An electron and a repulsive charge in a spherical cavity with a harmonic potential and a Robin wall: local-energy bounds

In effective atomic units, H = −½∇² + 1/r + 0.005r² acts in the 3D continuum region r < 4, with ∂ψ/∂r = −0.25ψ at r = 4. Bound E, the lowest level with ℓ = 0, from both sides. Levels are counted within that sector.

Bounds, including intermediate ones, are rounded outwards (lower ones down, upper ones up). Gaps and shortfalls come from the printed numbers.

Since 1/r + 0.005r² ≥ 0.33, and the lowest level without it is at least 0.0771, E ≥ 0.4071.

Put r = 4x and write the radial function as f(x). On 0 < x < 1,
  Hf = [−25x f″ − 50f′ + (200 + 64x³)f]/(800x).
The boundary condition is f′(1) = −f(1). If f > 0 inside, E lies between the extremes of the local energy e = Hf/f (Barta). For e to stay finite, f needs f′(0) = 4f(0) (the cusp).

For f = a₀ + a₁x + a₂x² that means 4a₀ − a₁ = 0 and a₀ + 2a₁ + 3a₂ = 0, so f = 1 + 4x − 3x². Then e = (625 − 300x + 32x² + 128x³ − 96x⁴)/(400 + 1600x − 1200x²), which is least near x = 0.85 and greatest at x = 0, so 0.47 ≤ E ≤ 1.5625.

Degree 3 allows:
  f = 2 + 8x + 6x² − 9x³,
  f′ = 8 + 12x − 27x²,
  f″ = 12 − 54x,
  800x·Hf = 700x + 3900x² − 1672x³ + 512x⁴ + 384x⁵ − 576x⁶,
  e = (175 + 975x − 418x² + 128x³ + 96x⁴ − 144x⁵)/(400 + 1600x + 1200x² − 1800x³).
Expand both polynomials in x^j(1 − x)^(5 − j):
j | numerator | denominator | ratio
0 | 175 | 400 | 0.438
1 | 1850 | 3600 | 0.514
2 | 5232 | 11600 | 0.451
3 | 6474 | 15400 | 0.420
4 | 3873 | 8400 | 0.461
5 | 812 | 1400 | 0.580
The denominators are positive, so f has no other zero and e is a weighted mean of the ratios. Rows 3 and 5 prove 0.420 ≤ E ≤ 0.580.

Degree 8 does better:
  f = 28 + 112x + 75x² − 99x³ − 92x⁴ + 22x⁵ + 80x⁶ − 47x⁷ + 7x⁸,
  f′ = 112 + 150x − 297x² − 368x³ + 110x⁴ + 480x⁵ − 329x⁶ + 56x⁷,
  f″ = 150 − 594x − 1104x² + 440x³ + 2400x⁴ − 1974x⁵ + 392x⁶,
  800x·Hf = 11150x + 44700x² + 27992x³ − 27732x⁴ − 74800x⁵ + 75464x⁶ − 27888x⁷ + 2808x⁸ + 5120x⁹ − 3008x¹⁰ + 448x¹¹,
  e = (5575 + 22350x + 13996x² − 13866x³ − 37400x⁴ + 37732x⁵ − 13944x⁶ + 1404x⁷ + 2560x⁸ − 1504x⁹ + 224x¹⁰)/(11200 + 44800x + 30000x² − 39600x³ − 36800x⁴ + 8800x⁵ + 32000x⁶ − 18800x⁷ + 2800x⁸).
Expand both polynomials in x^j(1 − x)^(10 − j):
j | numerator | denominator | ratio
0 | 5575 | 11200 | 0.497768
1 | 78100 | 156800 | 0.498087
2 | 466021 | 937200 | 0.497248
3 | 1571702 | 3157200 | 0.497815
4 | 3305576 | 6641200 | 0.497738
5 | 4526922 | 9103600 | 0.497267
6 | 4094976 | 8234800 | 0.497277
7 | 2419814 | 4862400 | 0.497658
8 | 895605 | 1799600 | 0.497669
9 | 188118 | 378400 | 0.497141
10 | 17127 | 34400 | 0.497878
Rows 9 and 1, rounded outwards, prove 0.497140 ≤ E ≤ 0.498087. Subdivision sharpens that to 0.497471 ≤ E ≤ 0.497878, with e least near x = 0.57.

The next level in the sector is Δ ≈ 0.863 higher. Polynomials fitted to flatten e about a numerical solution's energy, checked exactly, give:
degree | lower | upper | gap/Δ | seconds
4 | 0.466 | 0.534 | 0.079 | 0.006
6 | 0.4963 | 0.4987 | 0.0028 | 0.01
8 | 0.497509 | 0.497565 | 6.5e-5 | 0.02
10 | 0.49753702 | 0.49753793 | 1.1e-6 | 0.02
13 | 0.4975374734 | 0.4975374750 | 1.9e-9 | 0.03

At E ≈ 0.4975 the eigenfunction's series begins 1 + 4x + 2.68x² − 3.52x³ − 3.41x⁴ + 1.30x⁵, and f/28 begins 1 + 4x + 2.68x² − 3.54x³ − 3.29x⁴ + 0.786x⁵. The printed f of degree 8 has ⟨r⟩ ≈ 3.069, against 3.069 for the eigenfunction (both uncertified). Its bounds are 4.7e-4 Δ apart, while its mean energy is only 2.5e-9 Δ above E (from unrounded values). The comparison bound falls short of the best upper bound by 0.10 Δ (potential's minimum).

Local-energy bounds on the same level as the outer wall moves:
outer wall's r | lower | upper
2.8 | 0.67096 | 0.67097
3.6 | 0.53955 | 0.53956
4 | 0.49753 | 0.49754
5.2 | 0.42466 | 0.42467